Casimir bounds for Mn₈ as a ring of 7 with one edge capped

Sites 1, 2, 4, 6 are Mn⁴⁺ (s = 3/2); sites 3, 5, 7, 8 are Mn³⁺ (s = 2). H = Σ J Sᵢ·Sⱼ over 9 bonds (model values, cm⁻¹):
J = 60 on 1–8, 2–8
J = 20 on 1–7, 2–3, 3–4, 4–5, 5–6, 6–7
J = −10 on 1–2
Bound E₀, the lowest of its 160,000 energies, by splitting H into solvable pieces.

Bounds are rounded outwards (lower ones down, upper ones up). Gaps, the slack and its shares come from the printed numbers.

If H is a sum of pieces, E₀ is at least the sum of their lowest eigenvalues. S(A) sums the spins on the sites A, so S(A)² = Σ s(s+1) + 2Σ Sᵢ·Sⱼ. Two such spins of sizes a and b, coupled to c (written a ⊗ b → c), have S(A)·S(B) = [c(c+1) − a(a+1) − b(b+1)]/2. Images are under (1 2)(3 7)(4 6).

Minimizing each bond, E₀ ≥ −10×(3/2)×(3/2) − 6×20×(3/2)×(2 + 1) − 2×60×(3/2)×(2 + 1) = −1102.5. That would need S₁·S(7,8) = −2×4.5 = −9, below its minimum −7.5.

A star is a site with some of its neighbours. A linear program shares the couplings among stars:
  20 S₁·S(7,8) ≥ −20×(3/2)×(4 + 1) = −150; likewise S₂·S(3,8)
  20 S₄·S(3,5) ≥ −20×(3/2)×(4 + 1) = −150; likewise S₆·S(5,7)
  40 S₈·S(1,2) ≥ −40×2×(3 + 1) = −320
  −10 S₁·S₂ ≥ −10×(3/2)×(3/2) = −22.5
Pairs in several pieces get their full J: 40 + 20 = 60 on 1–8 (and pairs equivalent by symmetry). So E₀ ≥ −2×150 − 2×150 − 320 − 22.5 = −942.5. Triangles such as S(1,2,8)² gain nothing.

Any state's mean energy bounds E₀ from above. A collinear state with 3, 5, 7, 8 down satisfies every bond and gives −2×180 − 6×60 − 22.5 = −742.5. In a coupled state Sᵢ acts as gᵢS(A) (projection theorem), with g = 1 at first. Joining A to B adds the energy K times the product S(A)·S(B), where K = Σ J gᵢgⱼ over the bonds between them:
  Align S(1,2) to 3: g = 1/2, inner bonds −10×2.25 = −22.5.
  Align S(3,5) to 4: g = 1/2.
  S(3,5) with S₄, 4 ⊗ 3/2 → 5/2: product (8.75 − 20 − 3.75)/2 = −7.5, K = 2×20×(1/2) = 20, energy −150; g scales by (20 − 7.5)/8.75 = 10/7 and −3/7.
  S(1,2) with S₈, 3 ⊗ 2 → 1: product (2 − 12 − 6)/2 = −8, K = 2×60×(1/2) = 60, energy −480; g scales by (12 − 8)/2 = 2 and −1.
  S(3,4,5) with S₇, 5/2 ⊗ 2 → 9/2: product (24.75 − 8.75 − 6)/2 = 5, K = 0, energy 0; g scales by (8.75 + 5)/24.75 = 5/9 and 4/9.
  S(1,2,8) with S₆, 1 ⊗ 3/2 → 5/2: product (8.75 − 2 − 3.75)/2 = 1.5, K = 0, energy 0; g scales by (2 + 1.5)/8.75 = 2/5 and 3/5.
  S(1,2,6,8) with S(3,4,5,7), 5/2 ⊗ 9/2 → 2: product (6 − 8.75 − 24.75)/2 = −13.75, K = 20×(2/5)×(4/9) + 20×(25/63)×(2/5) + 20×(25/63)×(3/5) + 20×(4/9)×(3/5) = 1060/63, energy −14575/63.
So E₀ ≤ −22.5 − 150 − 480 − 14575/63 < −883.84, with S = 2.

method | certified E₀ | relative gap to −909.53
9 bonds | ≥ −1102.50 | 21%
+ 14 stars | ≥ −942.50 | 3.6%
+ 1 triangle | ≥ −942.50 | 3.6%
+ mixtures of S(A)², S(B)², S(A)·S(B) (0.2 s) | ≥ −942.50 | 3.6%
SDP, ⟨O†O⟩ ≥ 0 for O linear in the spins (16 moments, <0.1 s) | ≥ −1175.92 | 29%
SDP, O quadratic (230 moments, 0.1 s) | ≥ −912.91 | 0.37%
collinear | ≤ −742.50 | 18%
coupled | ≤ −883.84 | 2.8%
matrix-product state (70 multiplets kept, S = 2, 1 s) | ≤ −909.53 | 0

Uncertified ⟨Sᵢ·Sⱼ⟩, averaged over images, in the matrix-product state (coupled state in brackets): 2.19 (2.25) on 1–2, −3.13 (−2.31) on 1–7, −3.91 (−4.00) on 1–8, −3.69 (−3.71) on 3–4, −3.63 (−3.51) on 4–5. The last split's slack, −909.53 + 942.5 = 32.97, divides among its pieces by how far their means in that state (from unrounded correlations) exceed their minima:
piece | mean | minimum | share with images
20 S₁·S(7,8) | −140.8 | −150 | 56%
40 S₈·S(1,2) | −312.9 | −320 | 22%
20 S₄·S(3,5) | −146.55 | −150 | 21%
−10 S₁·S₂ | −21.88 | −22.5 | 2%
Rounding makes the shares total 101%.